Relaxation rate of a kinetically constrained three-state chain

In equilibrium the sites of an infinite chain independently hold 0, 1 or 2, with probabilities 1/2, 1/4 and 1/4. Site i is redrawn at rate 1 in the surroundings 0·0, 0·1, 1·0, 1·1, 2·1, 2·2 (the dot is site i), and is frozen otherwise. Bound the generator's gap Δ.

All bounds are rounded outwards (lower ones down, upper ones up). The percentage width comes from the printed bounds.

Minus the generator is H = Σhᵢ, where hᵢ = g(1 − average over site i), and the rate g depends on the context, which is written with a dot for that site. A site with 1 on its right is always mobile, so that string can spread to free any site, and only constants are invariant.

On 2 free sites (in parentheses) between fixed ones, the slowest blocks of H are
0(00,01,10,11,20,21,22)2 (and 1 more with this spectrum): [[2,0,−1,0,−1,0,0], [0,2,0,−1,0,−1,0], [−2,0,3,0,−1,0,0], [0,−2,0,3,0,−1,0], [−2,0,−1,0,5,−1,−1], [0,−2,0,−1,−2,6,−1], [0,0,0,0,−2,−1,3]]/4, characteristic polynomial x(x − 1)²(16x² − 32x + 13)(4x² − 8x + 1), eigenvalues 0, (2 − √3)/2, (4 − √3)/4, 1 (×2), (4 + √3)/4, …
2(01,02,11,12,20,21,22)2: [[2,0,−1,0,0,−1,0], [0,2,0,−1,0,0,−1], [−2,0,3,0,0,−1,0], [0,−2,0,3,0,0,−1], [0,0,0,0,2,−1,−1], [−2,0,−1,0,−2,6,−1], [0,−2,0,−1,−2,−1,6]]/4, characteristic polynomial x(x − 1)²(8x² − 16x + 5)(4x² − 8x + 1), eigenvalues 0, (2 − √3)/2, (4 − √6)/4, 1 (×2), (4 + √6)/4, …

Upper bounds. A test function Σₓe^(ikx)uₓ gives Δ ≤ f/S, its Dirichlet form over its variance, per site. Below, [w] is 1 where the string w occurs and 0 elsewhere. For u = [22] at k = π, f sums probability × rate × |change|² over one direction of each move that contributes: 2(2→0)1 1/64 × 1/2 × 1; 2(2→1)1 1/64 × 1/4 × 1. S is the Fourier sum of the covariances at all distances. The best few distinct bounds from each length of string, with k the best multiple of π/2 or π/3 for each u:
u | mean | covariance at distance 0, 1, … | k | S | f | Δ ≤
[0] | 1/2 | 1/4 | 0 | 1/4 | 11/64 | 11/16
[02] | 1/8 | 7/64, −1/64 | π | 9/64 | 11/128 | 11/18
[22] | 1/16 | 15/256, 3/256 | π | 9/256 | 3/256 | 1/3
[022] | 1/32 | 31/1024, −1/1024, −1/1024 | π | 31/1024 | 7/512 | 14/31
[220] | 1/32 | 31/1024, −1/1024, −1/1024 | π | 31/1024 | 3/256 | 12/31
Optimizing u on 1, 2, 3, 4, 5 sites (2, 6, 18, 54, 162 parameters, 0.1 s) gives Δ ≤ 11/16, 0.248, 0.133, 0.106, 0.0979 at k = 0, π, π, π, π.

Lower bounds. Let εₘ be the least nonzero level of m consecutive terms with the worst fixed boundary. Terms more than 1 apart commute, so their products are ≥ 0, and ‖h‖ ≤ 1. Squaring the block and adding its translates, as Knabe did, then gives Δ ≥ (mεₘ − 1)/(m − 1), which no length below makes positive. More flexibly, a semidefinite program makes Σᵢⱼhᵢhⱼ/(m − |i − j|) − γΣhᵢ/m + Y⊗1 − 1⊗Y ≥ 0 on the block, where Y acts on the excited states of m − 1 terms, within each class of strings that they connect. Over all translates Y cancels and only distant products are missing, so H² ≥ γH and Δ ≥ γ.
m | largest matrix | εₘ ≥ | that boundary | unknowns in Y | γ | seconds
2 | 9 | 0.1339 | 0…2 | 18 | fails (≈ −0.56) | 0.03
3 | 27 | 0.0163 | 0…2 | 255 | fails (≈ −0.14) | 0.09
4 | 81 | 0.0185 | 0…2 | 2934 | 0.000350 | 5
5 | 243 | 0.0208 | 0…2 | – | not run | 0.2

What mattered at m = 4. Each version of that inequality is limited by a worst block state (uncertified), whose products at distance 0, 1, … add up to about the best γ, in units of its energy. With Y = 0 it has 3, 21, 48, 28% of its energy on successive terms (averaged over degenerate states), whereas Y forces equal shares.
version | % of its energy in the leading contexts | products by distance | γ
Y = 0 | 2·2: 55, 2·1: 25, 0·0: 8, 1·0: 5, the rest: 7 | 1.000, −1.317, 0.017, 0.001 | none
no products beyond distance 1 | 2·2: 50, 2·1: 24, 0·0: 9, 1·0: 8, the rest: 9 | 1.000, −1.148 | none
full | 2·2: 71, 0·0: 11, 2·1: 9, 1·0: 7, the rest: 2 | 1.0000, −1.0556, 0.0477, 0.0082 | 0.000350

So 0.000350 ≤ Δ ≤ 0.0979, a width of 99.6% of the upper bound.